²⁰F in the d5/2–s1/2–d3/2 shell model with a Gaussian force, spin 2

²⁰F is modelled as one proton and three neutrons outside an inert ¹⁶O core, in the finite basis of the orbits 0d5/2, 1s1/2 and 0d3/2 at ε = 0, 0.9 and 5.1 MeV. They interact only through the force v exp(−r₁₂²/b²), for oscillator orbitals of length b, with v = −36, −24, 12 and 60 MeV in triplet-even, singlet-even, triplet-odd and singlet-odd states. Bound E, the lowest of the 87 levels with spin I = 2.

Bounds are rounded outwards (lower ones down, upper ones up). Gaps come from the printed numbers.

Diagonal elements of the interaction V, in MeV:
d5/2–d5/2, J = 0…5: −1.64, 0.65, −0.30, −0.67, −0.03, −2.82
d5/2–s1/2, J = 2, 3: 0.56, −2.78 (T = 0) and −0.89, 0.56 (T = 1)
d5/2–d3/2, J = 1…4: −3.46, −2.22, −0.22, −2.82 (T = 0) and 0.86, 0.18, 0.43, −1.42 (T = 1)
s1/2–s1/2, J = 0, 1: −1.95, −2.93
s1/2–d3/2, J = 1, 2: −2.78, −0.56 (T = 0) and 0.56, −0.41 (T = 1)
d3/2–d3/2, J = 0…3: −0.81, −0.10, −0.09, −2.02
Between J = 0 pairs in d5/2, s1/2, d3/2, V ≈ [−1.64, −0.64, −2.04; −0.64, −1.95, −0.52; −2.04, −0.52, −0.81].

Average over all determinants of protons (d5/2)¹, neutrons (d5/2)³. Pair counts times means of the unrounded V, isospin 0 then 1, are 1.75·(−1.608) + 4.25·(−0.229) for d5/2–d5/2. With Σε = 0, this centroid, taken without regard to spin, is −3.79.

H is the sum over 6 pairs of V + (ε₁ + ε₂)/3, whose lowest eigenvalues, with their (J, T), are at least −4.432 (1, 0), −3.415 (3, 0), −2.879 (0, 1) and −2.823 (5, 0). So E ≥ 6·(−4.432) ≥ −26.60. By Yang's bound one pair state holds at most 4·22/(2·24) = 11/6 pairs, so filling the multiplets gives E ≥ (11/2)·(−4.432) + (1/2)·(−3.415) ≥ −26.09.

Minimizing ⟨H⟩ over two-body density matrices that obey necessary conditions gives a lower bound. Coupled to good angular momentum, the matrix has 63 entries, with ⟨I²⟩ = 6 (which fixes the spin only on average) and ⟨T²⟩ ≥ 2. D, Q and G require ⟨O†O⟩ ≥ 0 for O = aa, a†a† and a†a, and T1 and T2 require ⟨O†O + OO†⟩ ≥ 0 for a†a†a† and a†a†a, in blocks labelled by the rank and isospin of O. Where a row's optimum clearly violates a block not yet imposed, one is named. The last row gives up isospin averaging, to fix exactly Z = 1 valence proton.
conditions | blocks, largest size | E ≥ | gap | violated eigenvalue | time
D | 10, 5 | −17.12 | 189% | G(1, 0): −0.48 | 20 ms
DQ | 20, 5 | −17.12 | 189% | G(1, 0): −0.48 | 40 ms
DG | 22, 8 | −13.20 | 104% | T2(5/2, 1/2): −0.065 | 50 ms
DQG | 32, 8 | −13.20 | 104% | T2(5/2, 1/2): −0.065 | 60 ms
+T1 | 45, 22 | −13.20 | 104% | T2(5/2, 1/2): −0.065 | 0.1 s
+T2 | 60, 66 | −12.46 | 88% | – | 0.7 s
+sharp Z | 64, 130 | −9.92 | 33% | – | 21 s
From above, diagonalization (303 states, 20 ms) gives −8.41. So −9.92 ≤ E ≤ −8.41 MeV, with the lower bound from the +sharp Z row, whose own certificate isn't printed. Gaps to that upper bound are shares of 4.62 MeV, the trial state's gain below the centroid.

In the trial state, the DQG certificate's squares make up its gap of 4.79 MeV (D 51%, G 49%). Of its 12 G blocks, these matter most. Listed, from unrounded values, are the lowest eigenvalue at the DQ optimum, the MeV lost if the block is dropped, its squares' value in the trial state, and the main transitions in its leading square.
block | eigenvalue | loss | value | transitions
(1, 0) | −0.48 | 1.6 | 1.10 | 67% d3/2→d5/2, 12% s1/2→s1/2, 9% d3/2→d3/2
(2, 0) | −0.27 | 0.17 | 0.40 | 77% d3/2→s1/2, 9% s1/2→d5/2, 7% s1/2→d3/2
(3, 0) | −0.26 | 0.12 | 0.83 | 53% d5/2→d5/2, 22% d3/2→d3/2, 14% d3/2→d5/2

The orbits' occupations (uncertified), and the number of pairs in the fullest J = 0 isotriplet:
optimum | d5/2 | s1/2 | d3/2 | pairs
DQ | 2.66 | 1.01 | 0.32 | 4.00
DQG | 2.73 | 0.88 | 0.40 | 0.74
+T1 | 2.73 | 0.88 | 0.40 | 0.74
+T2 | 2.72 | 0.93 | 0.36 | 1.07
diagonalization | 3.00 | 0.78 | 0.21 | 0.51

With ⟨H⟩ ≤ −8.41 added, the last rung proves that the lowest state has, on average, 1.34 to 3.81 nucleons in d5/2, 0.00 to 2.50 in s1/2 and 0.00 to 0.88 in d3/2. So d5/2 holds at least 0.19 fewer than the 4 of simple filling.